A correlation in the four-state Potts antiferromagnet on the square-kagome lattice

The infinite square-kagome lattice has sites A to F in each cell (x,y). The bonds are A–B, A–C, A–D, A–F(0,−1), B–C(1,0), B–E, B–F(0,−1), C–D, C–E(−1,0), D–E, D–F, E–F and their translates, where a bare letter means cell 0. Each site has one of the colours a, b, c, d, and δᵢⱼ is 1 for equal colours and 0 otherwise. The Boltzmann weight has a factor (1/8)^δᵢⱼ for each bond. Bound ⟨δᵢⱼ⟩ on sites A and B, averaged over the lattice's symmetries, in any periodic Gibbs state.

Bounds are rounded outwards (lower ones down, upper ones up), and the gaps between them come from the printed numbers.

Averaging over lattice symmetries and permuting the colours keeps a state Gibbs. In a Gibbs state any finite set of free sites has Boltzmann probabilities given its boundary (the Dobrushin–Lanford–Ruelle equations), but the boundary's distribution is unknown. So any quantity's average lies between its least and greatest conditional mean, and terms that average to zero by symmetry may be added to it first. The tables give these conditional means, with one boundary state for each distinct row of means, and in each ⟨X⟩ is the wanted average.

Let site 0 = A be free, with the boundary 1 = B, 2 = C, 3 = D, 4 = F(0,−1). Take X = (δ₀₁ + δ₀₃)/2, Y = (δ₀₂ + δ₀₄)/2 and V = (δ₁₄ + δ₂₃)/2. By symmetry ⟨Y⟩ = ⟨V⟩.
boundary | odds a:b:c:d | X | Y | V | X − (1/42)(Y − V) | X − (5/26)(Y − V)
aaaa | 1:4096:4096:4096 | 1/12289 | 1/12289 | 1 | 0.024 | 0.192
aaab | 1:64:512:512 | 1/1089 | 65/2178 | 1/2 | 0.012 | 0.091
aaba | 1:64:512:512 | 65/2178 | 1/1089 | 1/2 | 0.042 | 0.126
aabb | 1:1:64:64 | 1/130 | 1/130 | 0 | 41/5460 | 0.006
aabc | 1:8:8:64 | 1/18 | 1/18 | 0 | 0.054 | 0.045
abac | 1:8:8:64 | 1/81 | 8/81 | 0 | 0.010 | −0.007
abba | 1:1:64:64 | 1/130 | 1/130 | 1 | 0.031 | 0.199
abbc | 8:1:8:64 | 1/18 | 1/18 | 1/2 | 0.066 | 0.141
abcb | 8:1:8:64 | 8/81 | 1/81 | 0 | 0.098 | 0.096
abcd | 1:1:1:1 | 1/4 | 1/4 | 0 | 0.244 | 21/104
X − (1/42)(Y − V) is least at aabb, so ⟨X⟩ ≥ 41/5460. X − (5/26)(Y − V) is greatest at abcd, so ⟨X⟩ ≤ 21/104.

Let sites 0 = A and 1 = B be free, with the boundary 2 = C, 3 = D, 4 = F(0,−1), 5 = C(1,0), 6 = E. Take X = δ₀₁, Y = (δ₀₃ + δ₁₆)/2, V = (δ₀₅ + δ₁₂)/2 and W = (δ₂₆ + δ₃₅)/2. By symmetry ⟨X⟩ = ⟨Y⟩ and ⟨V⟩ = ⟨W⟩.
boundary | X | Y | V | W | X − (7/25)(X − Y) + (1/64)(V − W) | X + (2/5)(X − Y)
aaaaa | 0.0587 | 0.0009 | 0.0009 | 1 | 0.0269 | 0.082
aaaab | 0.0582 | 0.0296 | 0.0056 | 1/2 | 0.042 | 0.070
aaaba | 0.058 | 0.006 | 0.228 | 1/2 | 0.039 | 0.079
aaabb | 0.054 | 0.004 | 0.268 | 0 | 0.044 | 0.074
aaabc | 0.0515 | 0.0442 | 0.2704 | 0 | 0.054 | 0.054
aabaa | 0.089 | 0.012 | 0.012 | 1 | 0.052 | 0.120
aabab | 0.0885 | 0.0112 | 0.0526 | 1/2 | 0.060 | 0.119
aabac | 0.0735 | 0.0458 | 0.0735 | 1/2 | 0.059 | 0.085
aabba | 0.0885 | 0.0526 | 0.0940 | 1/2 | 0.072 | 0.103
aabbc | 0.040 | 0.025 | 0.334 | 0 | 0.041 | 0.046
aabca | 0.07348 | 0.07348 | 0.39398 | 1/2 | 0.072 | 0.073
aabcb | 0.040 | 0.007 | 0.580 | 0 | 0.040 | 0.053
aabcc | 0.036 | 0.005 | 0.580 | 0 | 0.036 | 0.048
aabcd | 18/1381 | 85/2762 | 0.629 | 0 | 0.028 | 0.006
abaab | 0.0894 | 0.0901 | 0.0118 | 0 | 0.090 | 0.089
abaac | 0.045 | 0.045 | 0.010 | 0 | 0.045 | 0.045
ababa | 0.0894 | 0.0509 | 0.0509 | 1 | 0.064 | 0.105
ababc | 0.0735 | 0.0814 | 0.1091 | 1/2 | 0.070 | 0.070
abaca | 0.045 | 0.027 | 0.296 | 1/2 | 0.037 | 0.052
abacb | 0.07348 | 0.10602 | 0.39398 | 0 | 0.089 | 0.060
abacd | 0.018 | 0.042 | 0.293 | 0 | 0.029 | 0.008
abbab | 0.089 | 0.012 | 0.090 | 0 | 0.069 | 0.120
abbac | 0.0735 | 0.0458 | 0.1060 | 0 | 0.067 | 0.085
abbca | 0.0735 | 59/838 | 0.3909 | 1/2 | 0.071 | 0.075
abbcb | 0.045 | 0.010 | 0.582 | 0 | 0.044 | 0.059
abbcd | 0.018 | 0.034 | 0.631 | 0 | 0.032 | 0.012
abcab | 67/499 | 81/499 | 81/499 | 0 | 0.145 | 307/2495
abcad | 9/421 | 16/421 | 81/842 | 0 | 0.028 | 0.015
abcba | 67/499 | 81/499 | 81/499 | 1 | 0.129 | 307/2495
abcbd | 9/421 | 0.067 | 0.433 | 1/2 | 0.033 | 0.003
abcdb | 9/421 | 81/842 | 324/421 | 0 | 0.054 | −0.009
X − (7/25)(X − Y) + (1/64)(V − W) is least at aaaaa, so ⟨X⟩ ≥ 0.0269. X + (2/5)(X − Y) is greatest at abcab and abcba, so ⟨X⟩ ≤ 307/2495.

Using every such identity gives a linear program for the boundary states' probabilities. Each row below adds one set of free sites, which replaces any that it contains. Gaps are relative to |⟨δᵢⱼ⟩ − 1/4|, the distance from random states, which is 0.199 at the last row's midpoint.
region added | unknowns | ⟨δᵢⱼ⟩ ≥ | ⟨δᵢⱼ⟩ ≤ | gap | time
each single site | 20 | 0.007 | 0.202 | 98% | 0.01 s
A, B | 40 | 0.038 | 0.067 | 15% | 0.01 s
A, C | 82 | 0.043 | 0.062 | 9.5% | 0.03 s
A, B, D | 82 | 0.043 | 0.061 | 9.0% | 0.03 s
F(0,−1), A, B | 138 | 0.044 | 0.058 | 7.0% | 0.07 s
A, B, D, E | 114 | 0.044 | 0.058 | 7.0% | 0.06 s
A, B, C, D, E | 31 | 0.045 | 0.058 | 6.5% | 0.2 s

In row 6, the range is [0.038, 0.067] from one region and its own symmetries alone, the same with identities between single sites and [0.042, 0.061] with those between pairs. With the weight (1/8)^(δᵢⱼ) changed to w^(δᵢⱼ), row 6 gives [0.022, 0.039] at w = 1/15, [0.070, 0.079] at w = 1/5 and [0.109, 0.119] at w = 1/3.